Testing the harmonic approximation for a quadratic-plus-quartic potential on the line

(a) A particle on the line has H = −d²/dx² + V with V = x⁴/4 + x²/4 (ħ²/2m = 1). E₀ is its lowest energy. Let C be the estimate of E₀ from the harmonic approximation at the minimum of V. Prove or refute the claim E₀ ≥ C.
(b) As in (a), with V = x⁴/4 + x²/2.
(c) As in (a), with V = x⁴/4 + 2x².

Bounds are rounded outwards (lower ones down, upper ones up), and in the proof C is rounded towards E₀. Gaps and percentages come from the rounded numbers as printed.

(a) The ground state has no node, so work among even states. By symmetry all formulas are written for x > 0.

V is least at x = 0, where V ≈ (1/4)x², a 1-dimensional oscillator. So C = (1/2) = 1/2 = 0.5.

For real W(x), integrating ‖ψ′ + Wψ‖² by parts gives H = A†A + U, with A = d/dx + W and U = V + W′ − W² (W(0) = 0 leaves no boundary term). As A†A ≥ 0, E₀ ≥ inf U, and a number lies under U if the difference can be written with no negative term. With W = ax, U = x⁴/4 + (1/4 − a²)x² + a, and inf U is largest near a = 0.761. For W = 2x/3,
  W′ = 2/3 and W² = 4x²/9
  U = x⁴/4 − 7x²/36 + 2/3
  U − 5/8 = x⁴/4 − 7x²/36 + 1/24 = (1/4)(x² − 7/18)² + 5/1296 ≥ 0
so E₀ ≥ 5/8 = 0.625. That exceeds C, so the claim is true here.

Upper bound. The mean energy of any trial state is at least E₀. The state ψ = e^(−ax²/2) has ⟨xⁿ⁺²⟩/⟨xⁿ⟩ = (n + 1)/(2a), and kinetic energy a/2. So ⟨H⟩ = a/2 + 3/(16a²) + 1/(8a), which has a minimum near a = 1.00, and a = 1 gives E₀ ≤ 1/2 + 3/16 + 1/8 = 13/16 = 0.8125.

A more flexible state does better. Take ψ = (1 + x²/3)φ with φ = e^(−3x²/4), so that ψ′/φ = −x³/2 − 5x/6. Averaging over the normalized φ², ⟨xⁿ⁺²⟩/⟨xⁿ⟩ = (n + 1)/3, so ⟨x²⟩ = 1/3, ⟨x⁴⟩ = 1/3, ⟨x⁶⟩ = 5/9 and ⟨x⁸⟩ = 35/27. Then
  norm = ⟨x⁴/9 + 2x²/3 + 1⟩ = 1/27 + 2/9 + 1 = 34/27
  kinetic = ⟨x⁶/4 + 5x⁴/6 + 25x²/36⟩ = 5/36 + 5/18 + 25/108 = 35/54
  potential = ⟨x⁸/36 + 7x⁶/36 + 5x⁴/12 + x²/4⟩ = 35/972 + 35/324 + 5/36 + 1/12 = 89/243
and E₀ ≤ (35/54 + 89/243)/(34/27) = 29/36 < 0.8056.

So 0.6250 ≤ E₀ ≤ 0.8056, a gap of 22% of the zero-point energy. Numerically (uncertified) E₀ ≈ 0.80377. On the same scale the lower bound misses it by 22%, and the upper bounds 0.8125 and 0.8056 by 1.1% and 0.23%. C = 0.5 lies below the numerical E₀ by 38% of that scale.

(b) V is least at x = 0, where V ≈ (1/2)x², a 1-dimensional oscillator. So C = √(1/2) = √2/2 < 0.708.

With W = ax, U = x⁴/4 + (1/2 − a²)x² + a, and inf U is largest near a = 0.885. For W = 4x/5,
  W′ = 4/5 and W² = 16x²/25
  U = x⁴/4 − 7x²/50 + 4/5
  U − 39/50 = x⁴/4 − 7x²/50 + 1/50 = (1/4)(x² − 7/25)² + 1/2500 ≥ 0
so E₀ ≥ 39/50 = 0.78. That exceeds C, so the claim is true here.

Upper bound. The state ψ = e^(−ax²/2) has ⟨xⁿ⁺²⟩/⟨xⁿ⟩ = (n + 1)/(2a), and kinetic energy a/2. So ⟨H⟩ = a/2 + 3/(16a²) + 1/(4a), which has a minimum near a = 1.09, and a = 9/8 gives E₀ ≤ 9/16 + 4/27 + 2/9 = 403/432 < 0.933.

A more flexible state does better. Take ψ = (1 + x²/4)φ with φ = e^(−3x²/4), so that ψ′/φ = −3x³/8 − x. Averaging over the normalized φ², ⟨xⁿ⁺²⟩/⟨xⁿ⟩ = (n + 1)/3, so ⟨x²⟩ = 1/3, ⟨x⁴⟩ = 1/3, ⟨x⁶⟩ = 5/9 and ⟨x⁸⟩ = 35/27. Then
  norm = ⟨x⁴/16 + x²/2 + 1⟩ = 1/48 + 1/6 + 1 = 19/16
  kinetic = ⟨9x⁶/64 + 3x⁴/4 + x²⟩ = 5/64 + 1/4 + 1/3 = 127/192
  potential = ⟨x⁸/64 + 5x⁶/32 + x⁴/2 + x²/2⟩ = 35/1728 + 25/288 + 1/6 + 1/6 = 761/1728
and E₀ ≤ (127/192 + 761/1728)/(19/16) = 476/513 < 0.928.

So 0.780 ≤ E₀ ≤ 0.928, a gap of 16% of the zero-point energy. Numerically (uncertified) E₀ ≈ 0.9263. On the same scale the lower bound misses it by 16%, and the upper bounds 0.933 and 0.928 by 0.72% and 0.18%. C ≈ 0.7071 lies below the numerical E₀ by 24% of that scale.

(c) V is least at x = 0, where V ≈ 2x², a 1-dimensional oscillator. So C = √2 < 1.4143.

With W = ax, U = x⁴/4 + (2 − a²)x² + a, and inf U is largest near a = 1.47. For W = 3x/2,
  W′ = 3/2 and W² = 9x²/4
  U = x⁴/4 − x²/4 + 3/2
  U − 23/16 = x⁴/4 − x²/4 + 1/16 = (1/4)(x² − 1/2)² ≥ 0
so E₀ ≥ 23/16 = 1.4375. That exceeds C, so the claim is true here.

Upper bound. The state ψ = e^(−ax²/2) has ⟨xⁿ⁺²⟩/⟨xⁿ⟩ = (n + 1)/(2a), and kinetic energy a/2. So ⟨H⟩ = a/2 + 3/(16a²) + 1/a, which has a minimum near a = 1.57, and a = 8/5 gives E₀ ≤ 4/5 + 75/1024 + 5/8 = 7671/5120 < 1.4983.

So 1.4375 ≤ E₀ ≤ 1.4983, a gap of 4.1% of the zero-point energy. Numerically (uncertified) E₀ ≈ 1.49692. On the same scale the lower bound misses it by 4.0%, and the upper by 0.092%. C ≈ 1.41421 lies below the numerical E₀ by 5.5% of that scale.